Onsager's bound for 65 line charges in a round harmonic trap

65 classical line charges (or point vortices) move in a plane: 25 of kind A (charge q = 1, stiffness s = 1), 15 of kind B (charge q = 1, stiffness s = 6) and 25 of kind C (charge q = 1, stiffness s = 8). A pair at distance r has the energy −qq′ ln r, and the trap gives each particle qsρ²/2, where ρ is its distance from the centre. Enclose the lowest energy E₀.

Bounds are rounded outwards (lower ones down, upper ones up). Percentage gaps come from the printed bounds.

Onsager's idea is to smear each charge over a disc of radius a. By Newton's theorem that can only lower the repulsions, and it adds the self-energy q²(1/8 − ½ ln a). The result is a charged fluid, whose energy is convex in its density, so it can't lie below the fluid's equilibrium.

The fluid. A layer that encloses the charge y balances at ρ² = y/s, and adds (y/2)(1 − ln(y/s)) per unit charge, whose integral is y²(3/8 − ¼ ln(y/s)). Stiffer kinds lie inside, with empty gaps between them.
kind | y | ρ | energy
C | 0 to 25 | 0 to 1.768 | 56.338
B | 25 to 40 | 2.041 to 2.582 | −170.236
A | 40 to 65 | 6.325 to 8.062 | −1949.270
The total is −2063.168.

Smearing also raises a particle's trap energy by (1/4)qsa². The two costs are least at a² = q/s, when the disc has the fluid's density, and then total q²(3/8 − ½ ln a). The table uses the unrounded a.
kind | a | cost each | cost in all
A | 1 | 0.375 | 9.375
B | 0.4082 | 0.82294 | 12.344
C | 0.3536 | 0.89486 | 22.372
Subtracting 44.091 gives E₀ ≥ −2107.259.

The best of 300 numerical descents gives −2107.259 ≤ E₀ ≤ −2106.468. Its particles lie at these ρ:
kind | fluid | crystal | 2a | median distance to the nearest particle of any kind
A | 6.32–8.06 | 25 at 7.21 | 2.00 | 1.81
B | 2.04–2.58 | 15 at 2.30–2.31 | 0.82 | 0.91
C | 0.00–1.77 | 2 at 0.27, 8 at 0.75–0.89, 15 at 1.43–1.50 | 0.71 | 0.61

Overlapping discs account for 5.6% of the gap (uncertified, from unrounded values): 25 AA pairs within 2.00, the closest at 1.81 (1.0%) and 41 CC pairs within 0.71, the closest at 0.55 (4.6%). The rest is the smeared crystal's energy above the fluid's. Relative to Σq² = 65, the gap is 1.2%. Other shapes, each at its best size, do no better:
smearing | lower bound | gap
hollow rings | −2110.40 | 6.0%
Gaussian clouds | −2108.52 | 3.2%
discs of one radius, 0.454 | −2113.19 | 10%